Weighted clusters for the spin-1/2 Heisenberg model in a field on the J₁–J₂ triangular lattice, J = (1, 0.5), h = 4

Spins 1/2 sit on the infinite J₁–J₂ triangular lattice. Its 2D cell has one site (A), and A(1,0) is A shifted by (1,0) cells. Each cell's six bonds form two symmetry classes:
class 1, J₁ = 1: A–A(1,0), A–A(0,1), A–A(1,−1) (first neighbours, making a connected net)
class 2, J₂ = 0.5: A–A(1,1), A–A(2,−1), A–A(1,−2) (second neighbours, making separate nets)
H = Σ J Sᵢ·Sⱼ − h Σ Sᶻᵢ counts each bond once, with h = 4 and ħ = 1. Bound the ground-state energy per site, e.

Bounds are rounded outwards (lower ones down, upper ones up), and a tiny safety margin can shift even round values. Unless stated otherwise, gaps and percentages come from the printed numbers.

Let c₁, c₂ be the means of ⟨S·S⟩ over each class and m that of ⟨Sᶻ⟩ over the sites. Then e = 3c₁ + 1.5 c₂ − 4m. Let each bond take the field (4/9)|J| from each end. One bond splits by its total Sᶻ, with levels −0.75, 0.25, −7/36, 25/36 in class 1; −0.375, 0.125, −7/72, 25/72 in class 2. Term by term, e ≥ −3 × 0.75 − 3 × 0.375 = −3.3750.

Any state bounds e from above. These repeat a unit along the given cell vectors, perhaps with commuting or disjoint gates on top, so that interval arithmetic can evaluate them on the infinite lattice.
optimized unit | repeated by | e ≤
two unentangled spins | (1,0) (1,−2) | −1.0416
two spins with 12 commuting gates exp(−iθSᶻSᶻ), one a bond, in local axes | (1,0) (1,−2) | −1.0846
one 16-site cluster | (4,−4) (2,2) | −1.0946
one 16-site cluster joined by three 4-site gates | (4,−4) (2,2) | −1.1106

For Anderson's cluster bound, spread one cell's total couplings, 3 for c₁, 1.5 for c₂ and −4 for m, over the matching terms in a cluster, to make an operator W. Averaged over its symmetry copies, ⟨W⟩ = e in the ground state, so e ≥ λ for its lowest eigenvalue λ. The weights can be tuned, and other terms added with weights that cancel over equivalent places, since neither changes that average. These are six of 50 clusters tried with tuned weights, each the best trade-off of bound and simplicity in its size range, except V, picked as a weaker contrast:
I, A with four of its twelve neighbours: A, A(−1,0), A(0,−1), A(−1,1), A(1,0)
II, A with six of its twelve neighbours: A, A(1,0), A(−1,0), A(0,1), A(0,−1), A(1,−1), A(−1,1)
III, A with eight of its twelve neighbours: A, A(−1,0), A(0,−1), A(−1,1), A(1,0), A(0,1), A(1,−1), A(−1,−1), A(−2,1)
IV, a class-1 triangle with nine of its 18 neighbours: A, A(1,0), A(0,1), A(1,1), A(1,−1), A(−1,1), A(−1,0), A(0,−1), A(2,0), A(0,2), A(2,−1), A(−1,2)
V, a class-2 triangle with nine of its 22 neighbours: A, A(1,1), A(−1,2), A(1,0), A(−1,1), A(0,2), A(−1,0), A(2,0), A(1,−1), A(1,2), A(−2,2), A(−1,3)
VI, a tetrahedron with ten of its 20 neighbours: A, A(1,0), A(0,1), A(1,1), A(2,−1), A(−1,2), A(2,0), A(1,−1), A(−1,1), A(0,2), A(−1,0), A(0,−1), A(2,1), A(1,2)

The table has certified lower bounds on e, with the number of free weights in brackets. The gap is from a row's best bound to the best trial state's energy, relative to that energy's magnitude, 1.1106.
cluster | sites | bonds by class | equal weights | tuned weights | added pair terms | added three-site terms | gap | seconds
I | 5 | 6+3 | −1.3251 | −1.2996 (7) | −1.2964 (15) | −1.2777 (26) | 15% | 0.2
II | 7 | 12+6 | −1.2322 | −1.2185 (2) | −1.2185 (4) | −1.2025 (8) | 8.3% | 0.7
III | 9 | 16+9 | −1.3708 | −1.1955 (18) | −1.1881 (52) | −1.1700 (197) | 5.3% | 6
IV | 12 | 24+15 | −1.2968 | −1.1625 (8) | −1.1592 (26) | −1.1430 (133) | 2.9% | 22
V | 12 | 18+12 | −1.3996 | −1.3333 (3) | −1.3321 (9) | −1.3231 (31) | 19% | 6
VI | 14 | 29+19 | −1.2903 | −1.1541 (17) | −1.1497 (61) | not run | 3.5% | 19
On IV, tuned weights close 72% of the gap from −1.2968, added pair terms 1.8% and added three-site terms 8.7%. The 9 sites of III beat the 12 of V by 0.1531.

Number the sites of IV from 1 to 12. Each row's terms share its weight evenly.
for | terms | equal weight | mean in a ground state of that W | tuned weight
c₁ | 1–2, 1–3, 2–3 | 0.375 | 0.115 | 0.717
c₁ | 1–5, 1–6, 2–4, 2–5, 3–4, 3–6 | 0.75 | −0.289 | 0.964
c₁ | 1–7, 1–8, 2–9, 2–11, 3–10, 3–12 | 0.75 | −0.238 | 0.702
c₁ | 4–9, 4–10, 5–8, 5–11, 6–7, 6–12 | 0.75 | 0.170 | 0.449
c₁ | 7–8, 9–11, 10–12 | 0.375 | 0.171 | 0.168
c₂ | 1–4, 2–6, 3–5 | 0.3 | −0.338 | 0.461
c₂ | 1–11, 1–12, 2–8, 2–10, 3–7, 3–9 | 0.6 | −0.243 | 0.625
c₂ | 4–11, 4–12, 5–7, 5–9, 6–8, 6–10 | 0.6 | 0.184 | 0.414
m | 1, 2, 3 | −1 | −0.230 | −1.849
m | 4, 5, 6 | −1 | 0.353 | −1.013
m | 7, 8, 9, 10, 11, 12 | −2 | 0.438 | −1.138
Equal weights let m be −0.230 on site 1 but 0.438 on the equivalent site 7. Tuning gives these two terms the weights −0.62 and −0.19, and both means become 0.264 in a mixture of the tuned W's lowest states. For total Sᶻ = 2, 3, 4, 5, 6, W's lowest levels are −1.1207, −1.1624, −1.1625, −1.1072, −0.8750, and no other sector goes below the least of them. With these rounded weights, interval Cholesky factorization proves W ≥ −1.1625, so e ≥ −1.1625.

That optimum still tells apart operators that the lattice makes equivalent. Added terms equalize the sets (a), (b) and (c) in turn, each the best of up to four tried, using five of the 18 further free weights.
set | added terms | mean just before its turn | weight
(a) | Sᶻ₆Sᶻ₉, Sᶻ₆Sᶻ₁₁, Sᶻ₄Sᶻ₇, Sᶻ₄Sᶻ₈, Sᶻ₅Sᶻ₁₀, Sᶻ₅Sᶻ₁₂ | 0.043 | 0.186
(a) | Sᶻ₇Sᶻ₁₀, Sᶻ₇Sᶻ₁₁, Sᶻ₈Sᶻ₉, Sᶻ₁₀Sᶻ₁₁, Sᶻ₈Sᶻ₁₂, Sᶻ₉Sᶻ₁₂ | 0.026 | −0.186
(b) | Sᶻ₁Sᶻ₉, Sᶻ₁Sᶻ₁₀, Sᶻ₃Sᶻ₁₁, Sᶻ₂Sᶻ₇, Sᶻ₃Sᶻ₈, Sᶻ₂Sᶻ₁₂ | 0.171 | −0.207
(b) | Sᶻ₄Sᶻ₅, Sᶻ₄Sᶻ₆, Sᶻ₅Sᶻ₆ | 0.189 | 0.089
(b) | Sᶻ₇Sᶻ₁₂, Sᶻ₈Sᶻ₁₁, Sᶻ₉Sᶻ₁₀ | 0.190 | 0.118
(c) | SˣSˣ + SʸSʸ on 1–9, 1–10, 2–7, 2–12, 3–8, 3–11 | 0.046 | −0.141
(c) | SˣSˣ + SʸSʸ on 4–5, 4–6, 5–6 | 0.057 | 0.066
(c) | SˣSˣ + SʸSʸ on 7–12, 8–11, 9–10 | 0.053 | 0.075
The eleven earlier weights are now 0.748, 1.014, 0.694, 0.439, 0.105, 0.434, 0.627, 0.439, −1.837, −1.131, −1.032. With this rounding, W ≥ −1.1599, so e ≥ −1.1599, a gain of 0.0026. With unrounded weights, the three steps bring 45.9%, 27.6% and 26.5% of the gain. The table's −1.1592 comes from a separate certificate, with all 26 free weights tuned to seven decimals.

The best lower bound is the table's entry for IV with added three-site terms, whose certificate isn't printed. So −1.1430 ≤ e ≤ −1.1106, which is 0.0690 to 0.1014 below the unentangled state's −1.0416. Diagonalizing 16 sites with periods (4,−4) (1,3) gives an uncertified −1.1161.
uncertified mean | optimum of cluster IV | best trial state | difference × coefficient in e
c₁ | −0.0017 | −0.0111 | −0.0282
c₂ | −0.0037 | 0.0286 | 0.0485
m | 0.2831 | 0.2801 | 0.0120
The last column adds up to 0.0323, which differs from cluster IV's gap of 0.0324 owing to rounding.

Retuning cluster IV, without added terms, at other values of h gives these bounds, beside its uncertified means:
h | e ≥ | c₁ | c₂ | m
1 | −0.6638 | −0.13 | −0.14 | 0.06
2 | −0.7548 | −0.11 | −0.12 | 0.12
3 | −0.9155 | −0.07 | −0.08 | 0.19
5 | −1.4794 | 0.05 | 0.04 | 0.34
6 | −1.8751 | 0.17 | 0.17 | 0.44
8 | −2.8751 | 0.25 | 0.25 | 0.50
Used as a trial state at another h, the original ground state has energy e + (−m)(h − 4), which can't be below that row's bound. Since e ≤ −1.1106, h = 5 gives m ≤ (−1.4794 + 1.1106)/(−1) ≤ 0.369 and h = 3 gives m ≥ (−0.9155 + 1.1106)/1 ≥ 0.195.